An electron and a repulsive charge in a spherical cavity: local-energy bounds

In effective atomic units, H = −½∇² + 1/r acts in the 3D continuum region r < 10, with ψ = 0 at r = 10. Bound E, the lowest level with ℓ = 3, from both sides. Levels are counted within that sector.

Bounds, including intermediate ones, are rounded outwards (lower ones down, upper ones up). Gaps and shortfalls come from the printed numbers.

Since 1/r ≥ 0.1, and the lowest level without it is at least 0.2441, E ≥ 0.3441.

Put r = 10x and write the radial function as r³ f(x). On 0 < x < 1,
  Hf = [−x f″ − 8f′ + 20f]/(200x).
The boundary condition is f(1) = 0. If f > 0 inside, E lies between the extremes of the local energy e = Hf/f (Barta). For e to stay finite, f needs f′(0) = (5/2)f(0) (the cusp) and f″(1) = −8f′(1).

For f = a₀ + a₁x + a₂x² + a₃x³ that means 5a₀ − 2a₁ = 0, a₀ + a₁ + a₂ + a₃ = 0 and 4a₁ + 9a₂ + 15a₃ = 0, so f = 12 + 30x − 85x² + 43x³ = (1 − x)(12 + 42x − 43x²). Then e = (213 − 86x)/(240 + 840x − 860x²), which is least near x = 0.62 and greatest at x = 0, so 0.371 ≤ E ≤ 0.8875.

Degree 5 allows:
  f = (1 − x)(2 + 7x + 2x² − 17x³ + 8x⁴) = 2 + 5x − 5x² − 19x³ + 25x⁴ − 8x⁵,
  f′ = 5 − 10x − 57x² + 100x³ − 40x⁴,
  f″ = −10 − 114x + 300x² − 160x³,
  200x·Hf = 190x + 470x² − 1480x³ + 980x⁴ − 160x⁵,
  e = (19 + 66x − 82x² + 16x³)/(40 + 140x + 40x² − 340x³ + 160x⁴).
Expand both polynomials in x^j(1 − x)^(4 − j):
j | numerator | denominator | ratio
0 | 19 | 40 | 0.475
1 | 142 | 300 | 0.473
2 | 230 | 700 | 0.329
3 | 126 | 320 | 0.394
4 | 19 | 40 | 0.475
The denominators are positive, so f has no other zero and e is a weighted mean of the ratios. Rows 2 and 0, rounded outwards, prove 0.328 ≤ E ≤ 0.475. Subdivision sharpens that to 0.379 ≤ E ≤ 0.476, with e least near x = 0.59.

Degree 9 does better:
  f = (1 − x)(14 + 49x + 27x² − 81x³ − 84x⁴ + 13x⁵ + 207x⁶ − 173x⁷ + 41x⁸) = 14 + 35x − 22x² − 108x³ − 3x⁴ + 97x⁵ + 194x⁶ − 380x⁷ + 214x⁸ − 41x⁹,
  f′ = 35 − 44x − 324x² − 12x³ + 485x⁴ + 1164x⁵ − 2660x⁶ + 1712x⁷ − 369x⁸,
  f″ = −44 − 648x − 36x² + 1940x³ + 5820x⁴ − 15960x⁵ + 11984x⁶ − 2952x⁷,
  200x·Hf = 1096x + 2800x² − 2028x³ − 5880x⁴ − 13192x⁵ + 41120x⁶ − 33280x⁷ + 10184x⁸ − 820x⁹,
  e = (274 + 974x + 467x² − 1003x³ − 4301x⁴ + 5979x⁵ − 2341x⁶ + 205x⁷)/(700 + 2450x + 1350x² − 4050x³ − 4200x⁴ + 650x⁵ + 10350x⁶ − 8650x⁷ + 2050x⁸).
Expand both polynomials in x^j(1 − x)^(8 − j):
j | numerator | denominator | ratio
0 | 274 | 700 | 0.39143
1 | 3166 | 8050 | 0.39329
2 | 14957 | 38100 | 0.39257
3 | 37597 | 94700 | 0.39701
4 | 50959 | 130550 | 0.39034
5 | 37519 | 95300 | 0.39369
6 | 14891 | 37900 | 0.39290
7 | 3053 | 7800 | 0.39141
8 | 254 | 650 | 0.39077
Rows 4 and 3, rounded outwards, prove 0.39034 ≤ E ≤ 0.39702. Subdivision sharpens that to 0.39076 ≤ E ≤ 0.39365, with e least at x = 1.

The next level in the sector is Δ ≈ 0.332 higher. Polynomials fitted to flatten e about a numerical solution's energy, checked exactly, give:
degree | lower | upper | gap/Δ | seconds
5 | 0.365 | 0.422 | 0.17 | 0.007
7 | 0.3909 | 0.3942 | 0.0099 | 0.009
9 | 0.39247 | 0.39263 | 4.8e-4 | 0.01
11 | 0.3925484 | 0.3925532 | 1.4e-5 | 0.01
14 | 0.392550779 | 0.392550806 | 8.1e-8 | 0.03

At E ≈ 0.39255 the eigenfunction's series begins 1 + 2.5x − 1.58x² − 7.60x³ − 0.628x⁴ + 9.73x⁵, and f/14 begins 1 + 2.5x − 1.57x² − 7.71x³ − 0.214x⁴ + 6.93x⁵. The printed f of degree 9 has ⟨r⟩ ≈ 7.093, against 7.096 for the eigenfunction (both uncertified). Its bounds are 0.0087 Δ apart, while its mean energy is only 1.4e-6 Δ above E (from unrounded values). The comparison bound falls short of the best upper bound by 0.15 Δ (potential's minimum).

Local-energy bounds on the same level with ∂ψ/∂r = −σψ at r = 10:
σ | lower | upper
0 | 0.22047 | 0.22048
0.1 | 0.24468 | 0.24469
1 | 0.33749 | 0.33750
∞ (ψ = 0) | 0.39255 | 0.39256